A waveguide of width 4 with three bulges

x | 0 | 4 | 6 | 9 | 13 | 17 | 19 | 23 | 24 | 27 | 29 | 33 | 36
ceiling | 4 | 5 | 6 | 5 | 6 | 9 | 6 | 2 | 3 | 1 | 2 | −2 | −2
floor | 0 | −1 | 0 | 1 | 2 | 2 | 2 | 0 | −1 | −2 | −3 | −5 | −6

Two hard walls run straight between these heights, and level beyond them. Bound the eigenvalues λₙ of −∇² below the continuum.

Bounds are rounded outwards (lower ones down, upper ones up), and all levels with the potential V are rounded down. Gaps and percentages come from the printed numbers, and those over 300% keep two significant digits.

The continuum's edge is π²/16 = 0.6168503. A cross-section of width w costs at least V = π²/w², so the lowest level of −f″ + Vf is a lower bound. Trial states f(x) times the local transverse ground state instead see W = V + (π²(a² + ab + b²)/3 + (a − b)²/4)/w², where a and b are the floor's and ceiling's slopes. So every level of −f″ + Wf is an upper bound (Born–Huang).

x | w | a, b | Ww²
0 to 4 | 4 to 6 | −1/4, 1/4 | 49π²/48 + 1/16 = 10.14
4 to 6 | 6 | 1/2, 1/2 | 5π²/4 = 12.34
6 to 9 | 6 to 4 | 1/3, −1/3 | 28π²/27 + 1/9 = 10.35
9 to 13 | 4 | 1/4, 1/4 | 17π²/16 = 10.49
13 to 17 | 4 to 7 | 0, 3/4 | 19π²/16 + 9/64 = 11.86
17 to 19 | 7 to 4 | 0, −3/2 | 7π²/4 + 9/16 = 17.83
19 to 23 | 4 to 2 | −1/2, −1 | 19π²/12 + 1/16 = 15.69
23 to 24 | 2 to 4 | −1, 1 | 4π²/3 + 1 = 14.16
24 to 27 | 4 to 3 | −1/3, −2/3 | 34π²/27 + 1/36 = 12.46
27 to 29 | 3 to 5 | −1/2, 1/2 | 13π²/12 + 1/4 = 10.94
29 to 33 | 5 to 3 | −1/2, −1 | 19π²/12 + 1/16 = 15.69
33 to 36 | 3 to 4 | −1/3, 0 | 28π²/27 + 1/36 = 10.26

At the energy edge − κ², the solution that decays on the left starts with f′/f = κ. By Sturm, a level lies lower exactly if f has a node or ends with f′/f < −κ. In unit steps, integrate with each step's least V at κ = 0.5, and with its largest W at κ = 0.4. The integration carries unrounded values.

to x | w there | least V | f′/f | largest W | f′/f
1 | 9/2 | 0.487 | 0.416 | 0.634 | 0.411
2 | 5 | 0.395 | 0.314 | 0.501 | 0.323
3 | 11/2 | 0.326 | 0.207 | 0.406 | 0.204
4 | 6 | 0.274 | 0.092 | 0.335 | 0.064
5 | 6 | 0.274 | −0.004 | 0.343 | −0.052
6 | 6 | 0.274 | −0.100 | 0.343 | −0.180
7 | 16/3 | 0.274 | −0.218 | 0.364 | −0.339
8 | 14/3 | 0.347 | −0.304 | 0.475 | −0.484
9 | 4 | 0.453 | −0.313 | 0.647 | −0.562
10 | 4 | 0.617 | −0.115 | 0.655 | −0.796
11 | 4 | 0.617 | 0.130 | 0.655 | −2.405
12 | 4 | 0.617 | 0.322 | 0.655 | node
13 | 4 | 0.617 | 0.426 | 0.655 | –
14 | 19/4 | 0.437 | 0.350 | 0.741 | –
15 | 11/2 | 0.326 | 0.228 | 0.526 | –
16 | 25/4 | 0.253 | 0.088 | 0.392 | –
17 | 7 | 0.201 | −0.080 | 0.304 | –
18 | 11/2 | 0.201 | −0.278 | 0.590 | –
19 | 4 | 0.326 | −0.445 | 1.115 | –
20 | 7/2 | 0.617 | −0.363 | 1.281 | –
21 | 3 | 0.806 | 0.031 | 1.743 | –
22 | 5/2 | 1.097 | 0.608 | 2.510 | –
23 | 2 | 1.579 | 1.033 | 3.922 | –
24 | 4 | 0.617 | 0.647 | 3.540 | –
25 | 11/3 | 0.617 | 0.549 | 0.926 | –
26 | 10/3 | 0.734 | 0.589 | 1.121 | –
27 | 3 | 0.888 | 0.688 | 1.384 | –
28 | 4 | 0.617 | 0.562 | 1.216 | –
29 | 5 | 0.395 | 0.379 | 0.684 | –
30 | 9/2 | 0.395 | 0.296 | 0.775 | –
31 | 4 | 0.487 | 0.320 | 0.981 | –
32 | 7/2 | 0.617 | 0.425 | 1.281 | –
33 | 3 | 0.806 | 0.590 | 1.743 | –
34 | 10/3 | 0.888 | 0.689 | 1.140 | –
35 | 11/3 | 0.734 | 0.629 | 0.924 | –
36 | 4 | 0.617 | 0.544 | 0.763 | –

The first ends above −0.5 with no node, so no level is below 0.3668. The second has a node, so λ₁ ≤ 0.4569. These and finer steps give these levels, where with V only the first is a bound:

step | levels with V | with W
1 | 0.3703, 0.3807, 0.5774, 0.6043 | 0.4549, 0.6047
1/4 | 0.3867, 0.4116, 0.5995 | 0.4328, 0.5476
1/32 | 0.3917, 0.4226, 0.6055 | 0.4271, 0.5331

Cutting off a lead 1.5 widths down with a Robin wall of coefficient κ leaves a tail that costs at least its threshold minus κ². So λₙ is at least the smaller of that and the cut region's n-th level, which finite elements bound by Lehmann–Goerisch. The same functions, with tails that decay at the rate κ, give upper bounds. Binding is the edge minus the upper bound.

n | κ | lower | upper | binding/edge | gap/binding
1 | 0.4487 | 0.415417 | 0.415418 | 32.7% | 0.00050%
2 | 0.3563 | 0.489866 | 0.489868 | 20.6% | 0.0016%
3 | 0.05793 | 0.6134914 | 0.6134932 | 0.54% | 0.054%

Neumann cuts at x = 0 and 36 leave level 4 at or above 0.7890, so exactly three levels lie below the edge. Of the binding energies of the first three, in steps of 1/32, V gives 112%, 153% and 340%, and W gives 94%, 66% and nothing.